Zero-point energy of singlet SnF₂ with the exact kinetic energy

In singlet SnF₂, let ρ₁ and ρ₂ be the vectors from the central Sn to the two F atoms, in units of 1.949 Å, and θ the angle between them. Put uᵢ = 1/|ρᵢ|, zᵢ = 1 − uᵢ and d = cos θ + 0.11. With the commonest isotopes and the centre of mass removed, in cm⁻¹,

H = −0.2336(∇₁² + ∇₂²) − (0.1924∇₁ + 0.1924∇₂)² + V₁ + V₂ + 0.2336(u₁² + u₂²)(36200d² + 17500d³) + W,
Vᵢ = 310000zᵢ² − 429000zᵢ³ + 20000000zᵢ⁶,
W = 26000z₁z₂ + 7400(z₁u₁d + z₂u₂d).

The potential was fitted to B3LYP/def2-TZVPP gradients near equilibrium, except for the sixth powers, which were added to keep each Vᵢ above most of its quadratic term. The rounded numbers define H. Bound the lowest of its levels E₀ ≤ E₁ ≤ … with zero angular momentum and no exchange symmetry imposed. All claims are about this model, not about experiment.

Bounds, including any figure marked "at least", are rounded outwards (lower ones down, upper ones up), and the coefficients of inequalities in the safe direction. Gaps and percentages come from the printed bounds.

Three steps lead to a solvable operator below H. The term with the sum of gradients is the central Sn atom's kinetic energy, which is nonnegative and is dropped. By Sturm's theorem Vᵢ ≥ 253000zᵢ². And completing squares, 26000z₁z₂ ≥ −13000(z₁² + z₂²) and 7400zᵢuᵢd ≥ −8620zᵢ² − 6800·0.2336uᵢ²d².

At zero angular momentum ψ depends only on the lengths ρᵢ and on c = cos θ, and on ρ₁ρ₂ψ each −∇ᵢ² acts as −∂²/∂ρᵢ² + uᵢ²L², with L² = −∂_c(1 − c²)∂_c. What is left therefore separates, since both bonds see the same angular operator L² + 29400d² + 17500d³. Its lowest levels λ are at least 169.4, 507.68 and 843.35, as found in Legendre polynomials with the potential among high degrees replaced by its minimum.

Each bond is then a Kratzer problem k(−∂²/∂ρ² + λu²) + Dz², with levels D(1 − g/n²) for g = D/k and n = v + ½ + √(g + λ + ¼), v = 0, 1, …. For Sn–F, k = 0.2336 and D = 253000 − 13000 − 8620 = 231380, so g ≈ 990497 and the lowest has n − √g ≈ 0.585227 and an energy of at least 271.87. Adding the two bonds' energies at the same λ, for quanta (v₁, v₂, angular), gives E₀ ≥ 543.74 from (0, 0, 0), E₁ ≥ 701.44 from (0, 0, 1), E₂ ≥ 857.82 from (0, 0, 2) and E₃ ≥ 1007.2 from (0, 1, 0) (200 ms).

That bound on E₀ is 128.9 under the best upper bound below, or 19% of E₀. In the best trial state below (uncertified), the central atom's kinetic energy accounts for 45.8 of it, the lowered stretching curves for 51.8 and the cross terms for 29.3; the other 2 is gained by relaxing the state.

Temple's inequality needs a bound on E₁ above E₀ ≈ 672.6, and 701.44 leaves a margin of only 29. Call the separable operator H₀. The levels of H₀ + t(H − H₀) rise with t, so a lower bound at one t holds at all larger t, and for H. If at some t a level's Ritz value is under the known bound on the next, Lehmann's method bounds that level and all lower ones from below. Starting from the separable state (0, 0, 2), with 520 functions (29 s):

t | known | Ritz value of the level beneath, at this t | new bounds
0.94 | E₂ ≥ 857.82 | 849.9 | E₁ ≥ 849.9

Now take ρ₁^1071.2 exp(−1070ρ₁) ρ₂^1071.2 exp(−1070ρ₂) (1 − cos θ)^97(1 + cos θ)^77 times a polynomial in ρ₁, ρ₂ and cos θ. All integrals are rational multiples of its norm (4.1 s). The Ritz energy ε is an upper bound, and with E₁ ≥ 849.9 and the variance σ², Temple's lower bound is ε − σ²/(849.9 − ε), provided that the denominator is positive.

degree | functions | ε | σ² | Temple's bound | gap/E₀
0 | 1 | 673.3 | 646.0 | 669.5 | 0.56%
2 | 10 | 672.8 | 255.8 | 671.3 | 0.22%
4 | 35 | 672.6086 | 1.196 | 672.6018 | 0.0010%
6 | 84 | 672.608031 | 0.01480 | 672.607947 | 1.2×10⁻⁵%
8 | 165 | 672.608023 | 0.0004939 | 672.608019 | 5.9×10⁻⁷%

So 672.608019 ≤ E₀ ≤ 672.608023 for singlet SnF₂. The harmonic frequencies of this H are 589.70, 571.25 and 188.44, and half their sum, 674.695, is too high by at least 2.0. The best state has ⟨zᵢ⟩ = 0.00201 and ⟨d⟩ = −0.0028, uncertified.

Gaps and ratios use the printed bounds unless stated. Intermediate decimals and uncertified values are each rounded from full precision, but the half sum and the gain from relaxing use the printed ones. The final lower bound is the row of degree 8.